Ground-state bootstrap of a loop of three Josephson junctions

Superconducting islands 1 and 2 and the ground, 0, are joined by the junctions 1–0, 1–2 (area 0.5, flux phase π/2) and 2–0. A junction of the default area, 1, has capacitance C and Josephson energy 6, in units of e²/2C. A further capacitance 2C joins 1–0. H = 4nᵀc⁻¹n + V, where c is the capacitance matrix in units of C, nⱼ = −i ∂/∂φⱼ counts Cooper pairs, with no cut-off, and
  V = −6 cos φ₁ − 6 cos φ₂ + 3 sin(φ₁ − φ₂).
Bound the ground energy E₀ on both sides.

Bounds, including derived ones, are rounded outwards (lower ones down, upper ones up). Gaps and growth factors come from the printed numbers.

Here c = [3.5, −0.5; −0.5, 1.5], so the charging energy is 1.2n₁² + 0.8n₁n₂ + 2.8n₂². For an angle θ, write i[H, θ] = 2κm with [θ, m] = i, and V′ = i[m, V]. The stationarity of m sin tθ is the recursion 2κt⟨m cos tθ m⟩ = ⟨V′ sin tθ⟩ − ½κt³⟨cos tθ⟩. For instance, at t = 1:
  θ = φ₁: κ = 1.2, m = (3n₁ + n₂)/3, V′ = 6 sin φ₁ + 2 sin φ₂ + 2 cos(φ₁ − φ₂)
    ⟨m cos θ m⟩ = (15 − 3⟨cos φ₁⟩ + 5⟨sin φ₂⟩ − 15⟨cos 2φ₁⟩ − 5⟨cos(φ₁ + φ₂)⟩ + 5⟨cos(φ₁ − φ₂)⟩ + 5⟨sin(2φ₁ − φ₂)⟩)/12
  θ = φ₁ − φ₂: κ = 3.2, m = 0.25n₁ − 0.75n₂, V′ = 1.5 sin φ₁ − 4.5 sin φ₂ + 3 cos(φ₁ − φ₂)
    ⟨m cos θ m⟩ = (45⟨cos φ₁⟩ + 15⟨cos φ₂⟩ − 32⟨cos(φ₁ − φ₂)⟩ − 15⟨cos(2φ₁ − φ₂)⟩ − 45⟨cos(φ₁ − 2φ₂)⟩ + 30⟨sin(2φ₁ − 2φ₂)⟩)/128
  θ = φ₂: κ = 2.8, m = (n₁ + 7n₂)/7, V′ = (6 sin φ₁ + 42 sin φ₂ − 18 cos(φ₁ − φ₂))/7
    ⟨m cos θ m⟩ = (105 − 45⟨sin φ₁⟩ − 49⟨cos φ₂⟩ − 15⟨cos(φ₁ + φ₂)⟩ + 15⟨cos(φ₁ − φ₂)⟩ − 105⟨cos 2φ₂⟩ + 45⟨sin(φ₁ − 2φ₂)⟩)/196

For a real periodic F, H is the local energy ε = (H exp F)/exp F plus a positive form in the operators ∂ⱼ − ∂ⱼF. Take
  F = 1.2 cos φ₁ + 0.8 cos φ₂ − 0.4 sin(φ₁ − φ₂)
  ∂₁F = −1.2 sin φ₁ − 0.4 cos(φ₁ − φ₂)
  ∂₂F = −0.8 sin φ₂ + 0.4 cos(φ₁ − φ₂)
  ε = −2.016 − 4.56 cos φ₁ + 0.768 sin φ₁ − 3.76 cos φ₂ − 0.384 sin φ₂ + 0.864 cos 2φ₁ + 0.384 cos(φ₁ + φ₂) − 0.384 cos(φ₁ − φ₂) + 1.72 sin(φ₁ − φ₂) + 0.896 cos 2φ₂ − 0.384 sin(2φ₁ − φ₂) − 0.768 sin(φ₁ − 2φ₂) − 0.256 cos(2φ₁ − 2φ₂)
A sum of squares proves ε ≥ −9.23, so E₀ ≥ −9.23. With more harmonics,
  F = 1.65 cos φ₁ + 1.07 cos φ₂ − 0.1 cos 2φ₁ − 0.42 sin(φ₁ − φ₂) − 0.05 cos 2φ₂ + 0.03 sin(φ₁ − 2φ₂)
  ε = −3.56146 − 3.624 cos φ₁ + 1.09416 sin φ₁ − 2.63384 cos φ₂ − 0.5544 sin φ₂ + 1.1535 cos 2φ₁ + 0.7062 cos(φ₁ + φ₂) − 0.0336 sin(φ₁ + φ₂) − 0.7062 cos(φ₁ − φ₂) + 1.48908 sin(φ₁ − φ₂) + 1.04286 cos 2φ₂ + 0.0198 sin 2φ₂ − 0.396 cos 3φ₁ − 0.0856 cos(2φ₁ + φ₂) + 0.0856 cos(2φ₁ − φ₂) − 0.5544 sin(2φ₁ − φ₂) − 0.066 cos(φ₁ + 2φ₂) − 0.0024 sin(φ₁ + 2φ₂) + 0.066 cos(φ₁ − 2φ₂) − 0.75456 sin(φ₁ − 2φ₂) − 0.2996 cos 3φ₂ + 0.024 cos 4φ₁ + 0.0672 sin(3φ₁ − φ₂) + 0.008 cos(2φ₁ + 2φ₂) − 0.29024 cos(2φ₁ − 2φ₂) + 0.0198 sin(2φ₁ − 2φ₂) + 0.26772 sin(φ₁ − 3φ₂) + 0.014 cos 4φ₂ − 0.0024 sin(3φ₁ − 2φ₂) + 0.07056 cos(2φ₁ − 3φ₂) − 0.0156 sin(φ₁ − 4φ₂) − 0.00486 cos(2φ₁ − 4φ₂)
Now ε ≥ −8.77, so E₀ ≥ −8.77.

At level L, an operator O combines products of up to L of V's exponentials, and of up to L − 1 with one nⱼ. Every state has ⟨O†O⟩ ≥ 0, and the ground state is stationary and has ⟨O†[H, O]⟩ ≥ 0 too. The least and greatest ⟨H⟩ that they allow bound E₀, by exactly checked semidefinite duals. The gap is from the lower bound to the best trial energy, relative to the zero-point energy, E₀ − min V ≈ 4.94.

L | operators | lower, from ⟨O†O⟩ alone | lower | upper | gap | seconds
1 | 9 | −8.71 | −8.63 | none | 0.072 | 0.04
2 | 33 | −8.299 | −8.2769 | −7.48 | 9.5×10⁻⁴ | 0.8

Trial states give E₀ ≤ −8.15 (a product state) and E₀ ≤ −8.2722 (all |nⱼ| ≤ 15). With constraints left out at level 2:

restriction | lower | distance from the best trial energy grows by
no exponential multiplies an nⱼ | −8.347 | ×16
no product of two exponentials | −8.308 | ×7.6
no new operator uses φ₁ | −8.292 | ×4.2
no new operator uses φ₁ − φ₂ | −8.2820 | ×2.1
no new operator uses φ₂ | −8.294 | ×4.6

The constraints bound other means too. The last two columns are uncertified.

mean of | certified at level 2, with ⟨H⟩ ≤ the trial energy | an optimum of ⟨O†O⟩ ≥ 0 at level 1 | product state
cos φ₁ | [0.8043, 0.8064] | 0.81 | 0.81
sin(φ₁ − φ₂) | [−0.4675, −0.4638] | −0.47 | −0.41
cos φ₂ | [0.7200, 0.7255] | 0.73 | 0.73
n₁² | [0.8129, 0.8208] | 0.70 | 0.80
n₁n₂ | [−0.1442, −0.1391] | −0.11 | 0 within 10⁻⁴
cos(φ₁ − φ₂) | [0.5465, 0.5509] | 0.55 | 0.53
n₂² | [0.503, 0.518] | 0.41 | 0.49

With a flux phase of 0 on junction 1–2 instead, level 2 and a trial state put E₀ in [−9.6496, −9.6432], lower by at least 1.36. With a flux phase of π on junction 1–2 instead, level 2 and a trial state put E₀ in [−5.7870, −5.7818], higher by at least 2.48. The harmonic approximation min V + ½Σω, with min V ≈ −13.211 and ω ≈ 4.12, 6.39, gives −7.956, which is provably too high.